Sharing out the kinetic energy in He₄H₂⁹⁺ as a piece of the triangular lattice

Nuclei 1–6, of charges 2, 2, 1, 1, 2, 2, are fixed in the xy plane at (0,1), (1,0), (2,1), (4,1), (5,2) and (6,1), with x in units of 0.25 and y in units of 0.25√3. An electron in ℝ³, at distances r₁, …, r₆ from them, has H = −½Δ − 2/r₁ − 2/r₂ − 1/r₃ − 1/r₄ − 2/r₅ − 2/r₆ in atomic units. How well do fragments of fewer than 6 nuclei bound its ground energy E from below?

Bounds are rounded outwards (lower ones down, upper ones up). Gaps, and the percentages of them closed, come from the printed bounds.

The point group C₂h makes the sites within {1,6}, {2,5} and {3,4} equivalent. The distances are
site | to 1 | to 2 | to 3 | to 4 | to 5 | to 6
1 | 0 | 0.5 | 0.5 | 1 | 1.32 | 1.5
2 | 0.5 | 0 | 0.5 | 0.866 | 1.32 | 1.32
3 | 0.5 | 0.5 | 0 | 0.5 | 0.866 | 1

If H is an average of Hamiltonians with charges on fewer sites, E is at least the average of their ground energies, since H's ground state is a trial state for each of these fragments. If each fragment's weight is shared among its images under C₂h, it's enough to match the total charges 4 on {1,6}, 4 on {2,5} and 2 on {3,4}. Single atoms do best with charge 10 each and the weights 2/5, 2/5 and 1/5, which gives E ≥ −50. For more sites, a search with linear programs picks weights, and charges in steps of 0.5. Beyond pairs it skips some sets of sites, favouring the most spread out. Pairs are certified in spheroidal coordinates, larger fragments by Birman–Schwinger.

With nearest-neighbour pairs:
−½Δ − 5/r₁ − 5/r₂ (sites 0.5 apart) ≥ −24.85, weight 4/5
−½Δ − 5/r₃ − 5/r₄ (sites 0.5 apart) ≥ −24.85, weight 1/5
The charges add up: (4/5)(5) = 4 on {1,6}; (4/5)(5) = 4 on {2,5}; (1/5)(10) = 2 on {3,4}. So E ≥ −(4/5)(24.85) − (1/5)(24.85) ≥ −24.85.

With all pairs:
−½Δ − 5/r₁ − 5/r₄ (sites 1 apart) ≥ −18.12, weight 2/5
−½Δ − 5/r₁ − 5/r₆ (sites 1.5 apart) ≥ −15.93, weight 1/5
−½Δ − 5/r₂ − 5/r₅ (sites 1.32 apart) ≥ −16.47, weight 2/5
The charges add up: (2/5)(5) + (1/5)(10) = 4 on {1,6}; (2/5)(10) = 4 on {2,5}; (2/5)(5) = 2 on {3,4}. So E ≥ −(2/5)(18.12) − (1/5)(15.93) − (2/5)(16.47) ≥ −17.03.

With triples:
−½Δ − 2.5/r₁ − 3/r₂ − 4/r₅ (sites 0.5, 1.32, 1.32 apart) ≥ −13.08, weight 4/15
−½Δ − 3/r₁ − 2.5/r₃ − 4/r₆ (sites 0.5, 1.5, 1 apart) ≥ −13.36, weight 2/5
−½Δ − 4.5/r₁ − 3/r₄ − 3.5/r₅ (sites 1, 1.32, 0.5 apart) ≥ −16.98, weight 16/135
−½Δ − 3.5/r₂ − 3/r₃ − 4.5/r₅ (sites 0.5, 1.32, 0.866 apart) ≥ −17.44, weight 29/135
The charges add up: (4/15)(2.5) + (2/5)(7) + (16/135)(4.5) = 4 on {1,6}; (4/15)(7) + (16/135)(3.5) + (29/135)(8) = 4 on {2,5}; (2/5)(2.5) + (16/135)(3) + (29/135)(3) = 2 on {3,4}. So E ≥ −(4/15)(13.08) − (2/5)(13.36) − (16/135)(16.98) − (29/135)(17.44) ≥ −14.60.

With quadruples:
−½Δ − 2.5/r₁ − 2.5/r₂ − 2/r₄ − 3/r₅ (sites 0.5, 1, 1.32, 0.866, 1.32, 0.5 apart) ≥ −13.66, weight 1/2
−½Δ − 2.5/r₁ − 2.5/r₂ − 2/r₄ − 3/r₆ (sites 0.5, 1, 1.5, 0.866, 1.32, 0.5 apart) ≥ −13.47, weight 1/2
The charges add up: (1/2)(2.5) + (1/2)(5.5) = 4 on {1,6}; (1/2)(5.5) + (1/2)(2.5) = 4 on {2,5}; (1/2)(2) + (1/2)(2) = 2 on {3,4}. So E ≥ −(1/2)(13.66) − (1/2)(13.47) ≥ −13.57.

All 6 nuclei together, with 12 Sturmian shells each, give −13.036 ≤ E ≤ −13.020 in 1.2 s. Gaps are measured from −13.020.
fragments | site sets tried | lower | gap/(−E) | previous gap closed | added time
atoms | 3 | −50 | 284% | – | –
nearest-neighbour pairs | 4 | −24.85 | 91% | 68% | 60 ms
all pairs | 9 | −17.03 | 31% | 66% | 0.2 s
triples | 8 | −14.60 | 12% | 61% | 12 s
quadruples | 8 | −13.57 | 4.2% | 65% | 18 s

By weight, the chosen pairs are 1.23 apart, against 0.846 over all 15 pairs. Searching again without one pair and its equivalents takes −17.03 to −17.36 for {1,4}, −17.35 for {2,5} and −17.13 for {1,6}. The pair bound lets each fragment choose its own state, with these uncertified moments:
state | ⟨−½Δ⟩ | ⟨1/r⟩ at 1,6 | ⟨1/r⟩ at 2,5 | ⟨1/r⟩ at 3,4
{1,4}, charges 5, 5 | 11.0 | 2.91 | – | 2.91
{1,6}, charges 5, 5 | 12.0 | 2.80 | – | –
{2,5}, charges 5, 5 | 11.7 | – | 2.82 | –
all 6 | 3.9 | 1.54 | 1.66 | 2.08
On average they pay 11.5 of kinetic energy for 28.5 of attraction, where the real state pays 3.9 for 16.9.